Bounds on the charge gap of a C₁₂H₁₀ hydrocarbon with one hexagon and one heptagon in the Pariser–Parr–Pople model

The molecule is C₁₂H₁₀, with the SMILES C=C1C=Cc2ccccc2C=C1. Its 12 carbons, numbered in that order, have one π orbital each, and the 13 bonds are 1–2–…–12, 2–12 and 5–10. The Hamiltonian is H = −Σ tᵢⱼhᵢⱼ + U Σ nᵢ↑nᵢ↓ + Σ Vᵢⱼ(nᵢ − 1)(nⱼ − 1), where hᵢⱼ = Σσ (c†ᵢσ cⱼσ + h.c.) hops along a bond. The hopping tᵢⱼ is 2.6 eV on 1–2, 3–4 and 11–12, 2.2 eV on 2–3, 2–12, 4–5 and 10–11, and 2.4 eV on the other bonds, with U = 8 eV. The geometry is idealized as flat, with bonds of 1.4 Å, regular rings and radial bonds from the rings. The last sum has each pair of atoms once. At r Å apart, Vᵢⱼ is the screened form U/(2√(1 + 0.6117r²)) rounded to 0.01 eV, which at the shortest distances gives 2.70 eV at 1.40 Å, 1.93 eV at 2.3135 Å and 1.90 eV at 2.37 Å.

E(N) is the lowest energy of this finite lattice model with N π electrons and any spin. We bound Δ = E(13) + E(11) − 2E(12), the model's ionization energy less its electron affinity.

Bounds are rounded outwards (lower ones down, upper ones up). Differences and percentages come from the printed numbers.

The Hückel levels are −5.4620, −4.3836, −3.4036, −2.9636, −2.0185, −0.9301, 1.4770, 1.5050, 2.7517, 3.3990, 4.7105 and 5.3182 eV, so 12 free electrons close a shell below a gap of 2.4071 eV. Atom by atom, the frontier orbitals are (0.60, 0.22, −0.31, −0.29, 0.24, 0.12, −0.20, −0.20, 0.12, 0.24, −0.29, −0.31) at −0.9301 eV and (0.51, −0.29, −0.21, 0.36, −0.001, −0.33, 0.20, 0.20, −0.33, −0.001, 0.36, −0.21) at 1.4770 eV. The interaction alone is least for occupations such as 111111111110, 111111111111 and 211111111111, with 11, 12 and 13 electrons.

energy | N = 11 | N = 12 | N = 13 | second difference
free electrons | −37.3927 | −38.3228 | −36.8458 | 2.4071
least interaction energy | 0 | 0 | 8 | 8
best determinant found (upper bounds) | −24.315 | −21.998 | −15.701 | 3.980
Lanczos vector (upper bounds) | −26.438 | −24.663 | −17.912 | 4.976

The Lanczos vectors have spins 1/2, 0 and 1/2. To prove Δ > 0, lower bounds on E(11) and E(13) must add up to more than 2×(−24.663) = −49.326 eV. For each N we minimize ⟨H⟩ over moments for which ⟨A†B⟩ is a positive semidefinite matrix and ⟨A†(Σnᵢ − N)⟩ = 0, averaging over the symmetry (3↔12, 4↔11, 5↔10, 6↔9, 7↔8), and verify the dual solution in interval arithmetic. For N = 11 and 13 every multiplet has a member with total Sᶻ = ½, so that is fixed too. Rung 0 draws A and B from 1, cᵢσ, nᵢ, nᵢ↑nᵢ↓, cᵢ↑cᵢ↓ and the spins Sᵢ, and each later rung adds a family, all together with adjoints, spin-rotated images and i ↔ j.

rung | added | most moments | seconds | E(11) ≥ | E(12) ≥ | E(13) ≥ | Δ ≥ | Δ ≤
0 | – | 474 | 0.6 | −38.005 | −38.285 | −29.489 | −18.168 | 32.220
1 | nᵢ↓cᵢ↑ on the 12 atoms | 680 | 0.9 | −29.433 | −27.230 | −21.302 | −1.409 | 10.110
2 | c†ᵢσ cⱼσ′ and cᵢσ cⱼσ′ on the 13 bonds | 1984 | 16 | −28.300 | −26.301 | −20.185 | 0.841 | 8.252
3 | Sᶻᵢcⱼ↑ + S⁻ᵢcⱼ↓ on the 13 bonds | 2758 | 33 | −27.584 | −25.503 | −19.375 | 2.367 | 6.656
4 | nᵢcⱼ↑ on the 13 bonds | 4053 | 81 | −27.370 | −25.319 | −19.164 | 2.792 | 6.288

Rung 2 is the first to prove Δ > 0. By the last, 12 electrons are favoured over both 11 and 13 for every chemical potential between −24.663 + 27.370 = 2.707 and −19.164 + 24.663 = 5.499 eV. From rung 4 on, the interaction provably widens the free gap of 2.4071 eV. The last brackets on the three energies are 0.932, 0.656 and 1.252 eV wide, which makes that on Δ 3.496 eV wide, or 70% of the trial states' |Δ|.

Rung 3 gives these bounds when it is told less about the sector.

rung 3 with | E(11) ≥ | E(12) ≥ | E(13) ≥ | Δ ≥ | Δ ≤
no condition on Sᶻ | −27.729 | −25.503 | −19.532 | 2.065 | 6.656
only ⟨Σnᵢ⟩ = N | −27.730 | −25.503 | −19.532 | 2.064 | 6.656

These are some of the last rung's uncertified moments, with the symmetry-averaged trial states' in brackets.

moment | N = 11 | N = 12 | N = 13
⟨n₁⟩ | 0.877 (0.858) | 1.018 (1.022) | 1.133 (1.090)
⟨n₂⟩ | 0.917 (0.907) | 1.007 (1.008) | 1.068 (1.003)
⟨n₃⟩ | 0.914 (0.910) | 0.993 (0.990) | 1.082 (1.129)
⟨n₄⟩ | 0.906 (0.883) | 0.998 (0.999) | 1.080 (1.068)
⟨n₅⟩ | 0.928 (0.930) | 0.995 (0.996) | 1.067 (1.115)
⟨n₆⟩ | 0.937 (0.965) | 1.002 (1.001) | 1.083 (1.041)
⟨n₇⟩ | 0.918 (0.930) | 0.999 (0.999) | 1.088 (1.101)
Σ⟨nᵢ↑nᵢ↓⟩ | 1.457 (1.644) | 1.884 (1.993) | 2.423 (2.610)